Bosons with pair hopping on the triangular lattice at filling 1/2

Each site of the infinite triangular lattice holds any number of bosons, n = b†b. A site has 6 neighbours.
H = −Σ_⟨ij⟩ K_ij + Σ u_i, with K_ij = b_i†b_j + (3/2)b_i†²b_j² + h.c. and u = 30n(n − 1).
Bound e, the lowest energy per site at mean density ⟨n⟩ = 1/2.

Bounds and percentage ranges are rounded outwards (lower ends down, upper ends up), and the tail's coefficients down. Gaps and other percentages come from the printed numbers.

Anderson's bound writes H as a sum of overlapping cluster Hamiltonians h, each at least its lowest level. Single bonds need no chemical potential here. Each h conserves N = Σ n, so small N can be diagonalized (levels at or near the minimum are rounded down, to certified floors). For the tail of large N, h is bounded by a sum of one-site floors, since K_ij ≤ κ_i + κ_j with κ = −½n + (3/2)n².
A bond has h = −K₁₂ + (1/6)(u₁ + u₂). On |1, 1⟩, |2, 0⟩ (symmetrized) it is [0, −2; −2, 7]. For N = 0…2 the lowest levels are 0, −1.0001, −0.531. For whole n the floor is 3.5n² − 4.5n ≥ 5n − 6 on each end, so h ≥ 5N − 12, which is at least 3 from N = 3 on. So e ≥ 3 × (−1.0001) ≥ −3.001.

For the star of bonds around a site, let h be 0.51u + 0.53n at the centre, plus the mean of 0.49u + 0.43n − 3K over its 6 neighbours. For N = 0…8 the lowest levels are 0, −0.945, −1.326, −1.4937, −1.4943, −1.326, −0.936, 0.136, 4.244. For whole n the floor is 10.8n² − 13.27n ≥ 3n − 5.47 on the centre and 1.7n² − 2.1284n ≥ 3n − 3.4568 on each of 6 tips, so h ≥ 3N − 26.2108, which is at least 0.7892 from N = 9 on. The stars add up to H with u replaced by u + 0.96n, so e ≥ −0.48 − 1.4943 ≥ −1.975.

Trial states bound e from above. The best Gutzwiller product of one-site states that was found has probabilities P(0), P(1), … ≈ 0.504, 0.492, 0.004, <0.001, … with |⟨b⟩| = 0.56. From its unrounded amplitudes, on-site energy 0.259 and hopping −1.953 give e ≤ −1.694. Products of clusters of 2 sites, holding 1/6 of the bonds, give −1.707. Those of 3 sites, holding 1/3 of the bonds, give −1.723. Those of 4 sites, holding 5/12 of the bonds, give −1.731.

In the table, a cluster's bonds first have equal weights within a class, each with its share of its ends. Then each u, n and bond gets its own weight. The chemical potential is optimized for every entry. Sectors up to the listed N are certified one by one, on symmetric states, which hold the lowest level by Perron–Frobenius. A double star is a bond and every bond that touches it. A star's rim is the bonds among its tips. Gaps from the reweighted bounds to −1.731 are relative to T = 1.99, the size of the hopping energy in the cluster product.
clusters | sites | N ≤ | states in the largest sector | e ≥ (equal) | e ≥ (reweighted) | gap | seconds
bonds | 2 | 24 | 13 | −3.001 | −3.001 | 64% | 0.07
triangles | 3 | 5 | 5 | −2.243 | −2.243 | 26% | 0.04
two triangles on one bond | 4 | 6 | 30 | −2.249 | −2.236 | 25% | 0.2
stars | 7 | 10 | 125 | −1.975 | −1.974 | 12% | 0.2
stars with their rims | 7 | 10 | 772 | −1.995 | −1.971 | 12% | 0.8
double stars | 10 | 14 | 22913 | −1.943 | −1.934 | 10% | 9

Once averaged over the lattice's symmetries, a state has the same ⟨n⟩, ⟨u⟩ and ⟨K⟩ throughout each class, and reweighting exploits that. The optimum of the equally weighted double stars has these uncertified averages:
part | averages | its best share of the class's u or K
α: 2 sites of degree 6 | ⟨n⟩ = 0.50, ⟨u⟩ = 0.280 | 0.60
β: 6 sites of degree 1 | ⟨n⟩ = 0.50, ⟨u⟩ = 0.270 | 0.24
γ: 2 sites of degree 2 | ⟨n⟩ = 0.49, ⟨u⟩ = 0.269 | 0.16
1 bond α–α | ⟨K⟩ = 0.68 | 0.18
6 bonds α–β | ⟨K⟩ = 0.75 | 0.49
4 bonds α–γ | ⟨K⟩ = 0.73 | 0.33
After reweighting, ⟨u⟩ = 0.277 on sites and ⟨K⟩ = 0.74 on bonds. Leaving the weights of n, of u or of the bonds unoptimized gives −1.934, −1.936 or −1.943. With all weights free, also making equivalent sites agree on every P(n) up to n = 4 adds nothing visible. At the reweighted optimum (−1.934) the 10-site cluster has N = 5, and P(n) ≈ 0.505, 0.491, 0.004, <0.001, … on a site of degree 6, against 0.504, 0.492, 0.004, <0.001, … in the cluster product. Thus −1.934 ≤ e ≤ −1.731, and the Gutzwiller bound is too high by 1.8% to 13% of T.

With the hopping scaled by s, using reweighted stars with their rims:
s | e ≥ | Gutzwiller e ≤ | its largest |⟨b⟩|
1/4 | −0.447 | −0.384 | 0.51
1/2 | −0.921 | −0.791 | 0.53
3/4 | −1.427 | −1.226 | 0.54
5/4 | −2.558 | −2.206 | 0.58
As e is concave in s, the true hopping energy at s = 1 is at least (−2.558 + 1.731)/0.25 = −3.308 and at most (−1.731 + 0.447)/0.75 = −1.712.